Is there a gap in a four-state chain with the moves 03 ↔ 12 ↔ 30 and 13 ↔ 22 ↔ 31?

Each site of an infinite chain has the states |0⟩, |1⟩, |2⟩, |3⟩, and H = Σhᵢ, where hᵢ acts on 2 consecutive sites as P₁ + P₂ + P₃, with orthogonal projectors on
P₁: 3|03⟩ − 2|12⟩ + 2|30⟩
P₂: 2|13⟩ − 3|22⟩ − |31⟩
P₃: |01⟩
Bound Δ, the infimum of the positive spectrum over all finite defects and domain walls between zero-energy states.

All bounds are rounded outwards (lower ones down, upper ones up). The percentage width comes from the printed bounds, as does the factor after “at least”, which is rounded down.

The moves conserve the count N(1) + 2N(2) + 3N(3). Up to period 3, the repeating patterns on which no term acts are 0, 1, 3, 02, 23, 002, 021 and 233.

Upper bounds. H maps a finite defect in such patterns only to other shapes and positions of it, and any positive level among these is at least Δ (z is the Bloch phase per step, tried at ±1). A search of hundreds of defects for low levels gave these examples:
- …000 111… cannot move. On it H = 1.
- …333 1 333… and …333 22 333… form a closed class, which travels in steps of 1. On it 14H = [[5−2z−2z⁻¹,3−6z⁻¹], [3−6z,9]]. At z = 1 there is 1 zero mode, and the next level is 5/7.
- …000 3 000… and …000 12 000… form a closed class, which travels in steps of 1. On it 17H = [[13+6z+6z⁻¹,−6−4z⁻¹], [−6−4z,21]]. At z = −1 the lowest level is (11 − 2√26)/17 ≤ 0.04718.

On 3 sites, h₁+h₂ splits the strings on which it acts into connected classes. Those with the lowest nonzero levels are:
003 012 030 120 300: [[9,−6,6,0,0], [−6,21,−4,0,0], [6,−4,13,−6,6], [0,0,−6,4,−4], [0,0,6,−4,4]]/17, characteristic polynomial x²(x − 1)(289x² − 578x + 185), eigenvalues 0 (×2), (17 − 2√26)/17, 1, (17 + 2√26)/17
013 022 031 121 301: [[306,−102,−34,0,0], [−102,153,51,0,0], [−34,51,143,−84,84], [0,0,−84,56,−56], [0,0,84,−56,294]]/238, characteristic polynomial x(238x⁴ − 952x³ + 1295x² − 686x + 121), eigenvalues 0, 0.381, 0.581, 1.42, 1.62
032 113 122 131 221 302 311: [[126,0,−84,0,0,84,0], [0,68,−102,−34,0,0,0], [−84,−102,209,51,0,−56,0], [0,−34,51,85,−102,0,−34], [0,0,0,−102,153,0,51], [84,0,−56,0,0,56,0], [0,0,0,−34,51,0,17]]/238, characteristic polynomial x⁴(x − 1)(833x² − 1666x + 690), eigenvalues 0 (×4), 0.586, 1, 1.41
the 9 strings connected to 033: characteristic polynomial x⁵(238x² − 237x + 53)(238x² − 715x + 531), eigenvalues 0 (×5), 0.339, 0.657, 1.34, 1.66
103 112 130 220 310: [[126,−84,84,0,0], [−84,56,−56,0,0], [84,−56,124,−102,−34], [0,0,−102,153,51], [0,0,−34,51,17]]/238, characteristic polynomial x³(119x² − 238x + 111), eigenvalues 0 (×3), 0.741, 1.26

Lower bounds. Let εₘ be the least nonzero level of m consecutive terms with open ends. Terms more than 1 apart commute, so their products are ≥ 0, and ‖h‖ ≤ 1. Squaring the block and adding its translates, as Knabe did, then gives Δ ≥ (mεₘ − 1)/(m − 1), which no length below makes positive. More flexibly, a semidefinite program makes Σᵢⱼhᵢhⱼ/(m − |i − j|) − γΣhᵢ/m + Y⊗1 − 1⊗Y ≥ 0 on the block, where Y acts on the excited states of m − 1 terms, within each class of strings that they connect. Over all translates Y cancels and only distant products are missing, so H² ≥ γH and Δ ≥ γ.
m | largest matrix | εₘ ≥ | in the class of | unknowns in Y | γ | seconds
2 | 9 | 0.3391 | 033 | 3 | fails (≈ −0.32) | 0.02
3 | 35 | 0.1289 | 0033 | 44 | fails (≈ −0.025) | 0.06
4 | 140 | 0.1034 | 00333 | 713 | 0.0400 | 1

What mattered at m = 4. Each version of that inequality is limited by a worst block state (uncertified), whose products at distance 0, 1, … add up to about the best γ, in units of its energy. With Y = 0 it has 20, 48, 30, 2% of its energy on successive terms, whereas Y forces equal shares.
version | % of its energy in the leading parts of h | products by distance | γ
Y = 0 | P₂: 75, P₃: 18, P₁: 7 | 1.000, −1.194, 0.007, 0.0002 | none
no products beyond distance 1 | P₂: 87, P₁: 7, P₃: 6 | 1.000, −1.101 | none
full | P₂: 50, P₁: 28, P₃: 22 | 1.0000, −0.9862, 0.0249, 0.0013 | 0.0400

So 0.0400 ≤ Δ ≤ 0.04718, a width of 15% of the upper bound. The level ε₄ exceeds Δ by a factor of at least 2.1.